Casimir bounds for Fe₁₄ as a sawtooth ring of 7 triangles

Sites 1, 3, 5, 7, 9, 11, 13 are Fe²⁺ (s = 2); sites 2, 4, 6, 8, 10, 12, 14 are Fe³⁺ (s = 5/2). H = Σ J Sᵢ·Sⱼ over 21 bonds (model values, cm⁻¹):
J = 20 on 1–2, 1–14, 2–3, 3–4, 4–5, 5–6, 6–7, 7–8, 8–9, 9–10, 10–11, 11–12, 12–13, 13–14
J = −2 on 1–3, 1–13, 3–5, 5–7, 7–9, 9–11, 11–13
Bound E₀, the lowest of its 2.2×10¹⁰ energies, by splitting H into solvable pieces.

Bounds, including those in the coupled state's steps, are rounded outwards (lower ones down, upper ones up). Gaps, the slack and its shares come from the printed numbers.

If H is a sum of pieces, E₀ is at least the sum of their lowest eigenvalues. S(A) sums the spins on the sites A, so S(A)² = Σ s(s+1) + 2Σ Sᵢ·Sⱼ. Two such spins of sizes a and b, coupled to c (written a ⊗ b → c), have S(A)·S(B) = [c(c+1) − a(a+1) − b(b+1)]/2. Images are under the 14 symmetries generated by (2 14)(3 13)(4 12)(5 11)(6 10)(7 9) and (1 3)(4 14)(5 13)(6 12)(7 11)(8 10).

Minimizing each bond, E₀ ≥ −14×20×2×(5/2 + 1) − 7×2×2×2 = −2016. That would need S₁·S(2,14) = −2×7 = −14, below its minimum −12.

A star is a site with some of its neighbours. A linear program shares the couplings among stars:
  20 S₁·S(2,14) ≥ −20×2×(5 + 1) = −240 [7 images]
  −2 S₁·S₃ ≥ −2×2×2 = −8; likewise S₁·S₁₃, S₃·S₅, S₅·S₇, S₇·S₉, S₉·S₁₁ and S₁₁·S₁₃
So E₀ ≥ −7×240 − 7×8 = −1736. Triangles such as S(1,2,3)² gain nothing.

Any state's mean energy bounds E₀ from above. A collinear state with 2, 4, 6, 8, 10, 12, 14 down satisfies every bond and gives −14×100 − 7×8 = −1456. In a coupled state Sᵢ acts as gᵢS(A) (projection theorem), with g = 1 at first. Joining A to B adds the energy K times the product S(A)·S(B), where K = Σ J gᵢgⱼ over the bonds between them:
  Align S(2,4) to 5: g = 1/2.
  Align S(5,7) to 4: g = 1/2, inner bonds −2×4 = −8.
  Align S(8,10) to 5: g = 1/2.
  S(8,10) with S₉, 5 ⊗ 2 → 3: product (12 − 30 − 6)/2 = −12, K = 2×20×(1/2) = 20, energy −240; g scales by (30 − 12)/12 = 3/2 and −1/2.
  S(2,4) with S₃, 5 ⊗ 2 → 3: product (12 − 30 − 6)/2 = −12, K = 2×20×(1/2) = 20, energy −240; g scales by (30 − 12)/12 = 3/2 and −1/2.
  S(2,3,4) with S₁₄, 3 ⊗ 5/2 → 11/2: product (35.75 − 12 − 8.75)/2 = 7.5, K = 0, energy 0; g scales by (12 + 7.5)/35.75 = 6/11 and 5/11.
  S₁ with S(2,3,4,14), 2 ⊗ 11/2 → 7/2: product (15.75 − 6 − 35.75)/2 = −13, K = 20×(9/22) − 2×(−3/11) + 20×(5/11) = 196/11, energy −2548/11; g scales by (6 − 13)/15.75 = −4/9 and 13/9.
  S(8,9,10) with S₁₂, 3 ⊗ 5/2 → 11/2: product (35.75 − 12 − 8.75)/2 = 7.5, K = 0, energy 0; g scales by (12 + 7.5)/35.75 = 6/11 and 5/11.
  S(8,9,10,12) with S₁₁, 11/2 ⊗ 2 → 7/2: product (15.75 − 35.75 − 6)/2 = −13, K = −2×(−3/11) + 20×(9/22) + 20×(5/11) = 196/11, energy −2548/11; g scales by (35.75 − 13)/15.75 = 13/9 and −4/9.
  S(1,2,3,4,14) with S(8…12), 7/2 ⊗ 7/2 → 7: product (56 − 15.75 − 15.75)/2 = 12.25, K = 0, energy 0; g scales by 1/2 and 1/2.
  S(1,2,3,4,8…12,14) with S₁₃, 7 ⊗ 2 → 5: product (30 − 56 − 6)/2 = −16, K = −2×2×(−2/9) + 2×20×(65/198) = 1388/99, energy −22208/99; g scales by (56 − 16)/30 = 4/3 and −1/3.
  S(1,2,3,4,8…14) with S₆, 5 ⊗ 5/2 → 15/2: product (63.75 − 30 − 8.75)/2 = 12.5, K = 0, energy 0; g scales by (30 + 12.5)/63.75 = 2/3 and 1/3.
  S(1,2,3,4,6,8…14) with S(5,7), 15/2 ⊗ 4 → 7/2: product (15.75 − 63.75 − 20)/2 = −34, K = −2×2×(−52/297)×(1/2) + 2×20×(26/99)×(1/2) + 2×20×(1/3)×(1/2) = 3644/297, energy < −417.15.
So E₀ ≤ −8 − 2×240 − 2×2548/11 − 22208/99 − 417.15 < −1592.7, with S = 7/2.

method | certified E₀ | relative gap to −1679.3
21 bonds | ≥ −2016.0 | 20%
+ 84 stars | ≥ −1736.0 | 3.4%
+ 7 triangles | ≥ −1736.0 | 3.4%
+ mixtures of S(A)², S(B)², S(A)·S(B) on pairs, ≤ 6 connected sites, stars or bicliques (0.1 s) | ≥ −1736.0 | 3.4%
SDP, ⟨O†O⟩ ≥ 0 for O linear in the spins (10 moments, <0.1 s) | ≥ −2112.8 | 26%
SDP, O quadratic (344 moments, 0.6 s) | ≥ −1685.2 | 0.35%
collinear | ≤ −1456.0 | 13%
coupled | ≤ −1592.7 | 5.2%
matrix-product state (80 multiplets kept, S = 7/2, 5 s) | ≤ −1679.3 | 0

Uncertified ⟨Sᵢ·Sⱼ⟩, averaged over images, in the matrix-product state (coupled state in brackets): −5.82 (−5.52) on 1–2, 3.59 (3.45) on 1–3. The last split's slack, −1679.3 + 1736 = 56.7, divides among its pieces by how far their means in that state (from unrounded correlations) exceed their minima:
piece | mean | minimum | share with images
20 S₁·S(2,14) | −232.72 | −240 | 90%
−2 S₁·S₃ | −7.18 | −8 | 10%